Stark shift of 4-methylthiazole at 8 kV/cm

Treat 4-methylthiazole (SMILES Cc1cscn1) as a rigid rotor with principal axes a, b and c, ignoring nuclear spin. Its calculated dipole (B3LYP/def2-SVPD) is 0.23 D along the a axis and 1.27 D along the b axis. With no angular momentum about the field, a state is a function of the field's direction n = (x, y, z) in the frame (a, b, c). In GHz, with its rounded rotational constants, a coupling of 0.5034 per D·kV/cm and L = −i n×∇ on the unit sphere,

H = 7.27 L_x² + 2.5 L_y² + 1.88 L_z² − 0.93x − 5.11y.

Bound its lowest eigenvalue E, and how well 8 kV/cm orients the dipole. All claims are about this model, not about experiment.

Bounds, including derived ones and any figure marked "at least", are rounded outwards (lower ones down, upper ones up), and the field term's minimum is rounded down. Gaps and percentages come from the printed bounds.

The field term alone gives E ≥ −5.19394. To use the kinetic energy, take Barta's bound E ≥ min Hψ/ψ with ψ = exp(k·n). The linear part of this local energy is (4.38k_x − 0.93)x + (9.15k_y − 5.11)y, when k_z = 0, and the rest is −7.27(n×k)_x² − 2.5(n×k)_y² − 1.88(n×k)_z². Cancelling the linear part, with k ≈ (0.212, 0.558, 0), proves E ≥ −2.39. The better choice k = (0.13, 0.42, 0) has

Hψ/ψ ≈ −0.3606x − 1.267y − 0.3316x² + 0.2053xy − 0.0318y² − 1.3247z².

Add 1.325(x² + y² + z² − 1), which is zero, and complete the squares:

0.9934(x + 0.1033y − 0.1815)² + 1.283(y − 0.4794)² + 0.000322z² − 1.6525.

Done in exact fractions, this gives E ≥ −1.653.

From above, k = (0.18, 0.52, 0) has |⟨n⟩| = coth 2|k| − 1/(2|k|) = 0.340275, with |k| = 0.550273, and energy (0.340275/0.550273)(2.19·0.18² + 4.575·0.52² − 0.93·0.18 − 5.11·0.52). Hence E ≤ −0.9378.

For a convergent ladder, keep the spherical harmonics up to J, and within the rest replace the field term by its minimum, about −5.19394. That lowers H and leaves only shell J + 1 coupled; higher shells lie above 1.88(J + 2)(J + 3) − 5.19394. At J = 0 the coupled levels solve E = −0.93²/[3(−0.814 − E)] − 5.11²/[3(3.956 − E)], the rest of shell 1 lies at 4.576, and the bound is the least of all these.

J | lower | Ritz (upper) | gap/|E| | time
0 | −1.9 | 0 | 201% | 7 ms
1 | −0.957 | −0.918 | 4.1% | 7 ms
2 | −0.94641 | −0.94610 | 0.033% | 6 ms
3 | −0.9463582 | −0.9463570 | 0.00013% | 8 ms
4 | −0.94635800 | −0.94635799 | 1.1×10⁻⁶% | 9 ms

So the exponentials miss E by 75% from below and 0.90% from above, and the ladder passes them at J = 1 and J = 2. Second-order perturbation theory, −(0.93²/4.38 + 5.11²/9.15)/3 = −1.0171, is too low by at least 0.070. Harmonic libration about the field, with quanta 4.419 and 8.598, gives half their sum less 5.19394, or 1.3146, too high by at least 2.2. Taken alone, the dipole along a gives [−0.065115, −0.065114] and the dipole along b gives [−0.89273, −0.89272]; their sum is too low by at least 0.011.

E is concave in the field, and its slope against the relative field is −√(0.93² + 5.11²)⟨cos⟩, for the angle between dipole and field. At 7.92 and 8.08 kV/cm it is at least −0.92871 and −0.96415, against at most −0.94635 midway. So (−0.92871 + 0.94635)/0.01 ≤ √(0.93² + 5.11²)⟨cos⟩ ≤ (−0.94635 + 0.96415)/0.01, and for 4-methylthiazole ⟨cos⟩ lies in [0.3396, 0.3428]. The last Ritz state has ⟨n⟩ = (0.115, 0.326, 0), uncertified, for a dipole along (0.179, 0.984, 0). The next eigenvalue of this H, 4.38 above E without a field, lies in [4.003576, 4.003577] by the last row's matrices, which is 4.94993 to 4.94994 above it.

Gaps and ratios use the printed bounds unless stated. Intermediate decimals and uncertified values are each rounded from full precision, but the libration estimate uses the printed ones. The comparisons with E use the table's best bounds, which are tighter than the worked exponentials'.